Sturmian bounds for H₄³⁺ as a disphenoid

Nuclei 1,2 (charge 1) are at height z = 0.8, 1 from the z axis, at azimuths 0° and 180°; nuclei 3,4 (charge 1) are at height z = −0.8, 1 from the z axis, at azimuths 90° and 270°. They are held fixed. An electron in ℝ³, at distances r₁, …, r₄ from them, has H = −½Δ − 1/r₁ − 1/r₂ − 1/r₃ − 1/r₄ in atomic units. We enclose its ground energy E.

Bounds are rounded outwards (lower ones down, upper ones up). Gaps come from the printed bounds.

The point group D₂d makes all 4 sites equivalent. The table gives the distances Rᵢⱼ, the potential of the other charges Zⱼ, and ⟨H⟩ (rounded up) in each nucleus's own 1s orbital. Distances, overlaps and matrices are shown rounded, but used unrounded.
site | to 1 | to 2 | to 3 | to 4 | Σ Zⱼ/Rᵢⱼ | 1s energy
1 | 0 | 2 | 2.14 | 2.14 | 1.44 | −1.86
Site 1 gives E ≤ −1.86, and merging all 4 units of charge gives E ≥ −8.

In the inner product of −½Δ + k²/2, k/rᵢ = Σₙ Pᵢₙ/n, where Pᵢₙ projects on the n² Sturmians of shell n about site i (hydrogen orbitals, all with exponent k). So H ≥ −k²/2 exactly when K = Σ ZᵢPᵢₙ/n is at most k (Birman–Schwinger). Past shell N, replacing 1/n by 1/(N+1) raises K and gives a lower bound on E, while replacing it by 0 gives an upper bound. As Σₙ Pᵢₙ = 1, either leaves a finite matrix.

For N = 1, K ≤ 2 + ½Σ ZᵢPᵢ₁, and that sum's nonzero eigenvalues are those of Mᵢⱼ = S(Rᵢⱼ)Zⱼ, with the overlap S(R) = (1+kR)e^(−kR). For a positive v, the top one lies between the least and greatest (Mv)ᵢ/vᵢ (Collatz–Wielandt). At k = 2.6, S(2) = 0.034 and S(2.14) = 0.025. Each row sums to 1 + 0.034 + 2×0.025, which unrounded is at most 1.086. So K ≤ 2 + 1.086/2 ≤ 2.6, and E ≥ −3.38.
For the upper bound, K ≥ Σ ZᵢPᵢ₁. At k = 1.5, S(2) = 0.199 and S(2.14) = 0.171. Each row sums to 1 + 0.199 + 2×0.171, which unrounded is at least 1.540. So K reaches 1.540 ≥ 1.5, and E ≤ −1.125.

More shells, with k tuned, give these bounds in interval arithmetic. Only functions invariant under D₂d are needed, as the ground state is positive.
N | functions | tail 4/(N+1) | lower | upper | gap/(−E) | time
1 | 1 | 2 | −3.25 | −1.15 | 93% | 30 ms
2 | 4 | 4/3 | −2.42 | −1.77 | 29% | 20 ms
3 | 10 | 1 | −2.31 | −2.17 | 6.2% | 20 ms
4 | 20 | 4/5 | −2.288 | −2.244 | 1.9% | 20 ms
6 | 56 | 4/7 | −2.275 | −2.256 | 0.84% | 30 ms
8 | 120 | 4/9 | −2.2710 | −2.2627 | 0.37% | 60 ms
12 | 364 | 4/13 | −2.2691 | −2.2665 | 0.11% | 0.3 s
16 | 816 | 4/17 | −2.2686 | −2.2673 | 0.057% | 1.5 s
20 | 1540 | 4/21 | −2.26835 | −2.26761 | 0.033% | 6.5 s
From N = 12 to 20 the gap falls like N^−2.5. The upper bound passes site 1's −1.86 by N = 3. An uncertified Ritz calculation in 208 Gaussians gives −2.26805.

A cut only misprices the weight beyond it. Here, uncertified, are the N = 20 trial state's weights ⟨Pᵢₙ⟩ in percent, the Gaussians' ⟨1/rᵢ⟩ = −∂E/∂Zᵢ, and the same derivative of the N = 2 lower bound.
site | n=1 | 2 | 3 | 4 | 5 | n>5 | ⟨1/rᵢ⟩ | at N=2
1 | 23.5 | 34.2 | 30.8 | 7.4 | 0.9 | 3.2 | 0.730 | 0.889
So ⟨−½Δ⟩ ≈ −2.268 + 4×0.730 ≈ 0.65.

Multiplying every length by t, at N = 16, with the nuclear repulsion U ≥ 2.873/t:
t | E | gap/(−E) | E + U at least
0.25 | [−5.11656, −5.11587] | 0.013% | 6.37
0.5 | [−3.57907, −3.57828] | 0.022% | 2.16
0.75 | [−2.76828, −2.76729] | 0.036% | 1.06
1 | [−2.2686, −2.2673] | 0.057% | 0.604
1.25 | [−1.9299, −1.9282] | 0.088% | 0.368
1.5 | [−1.6855, −1.6834] | 0.12% | 0.229
2 | [−1.3592, −1.3557] | 0.26% | 0.0773
E rises with t (Lieb–Simon), so each row's lower bound holds out to the next, starting from −8 at t = 0. That keeps E + U above hydrogen's −0.5 for all t ≤ 2.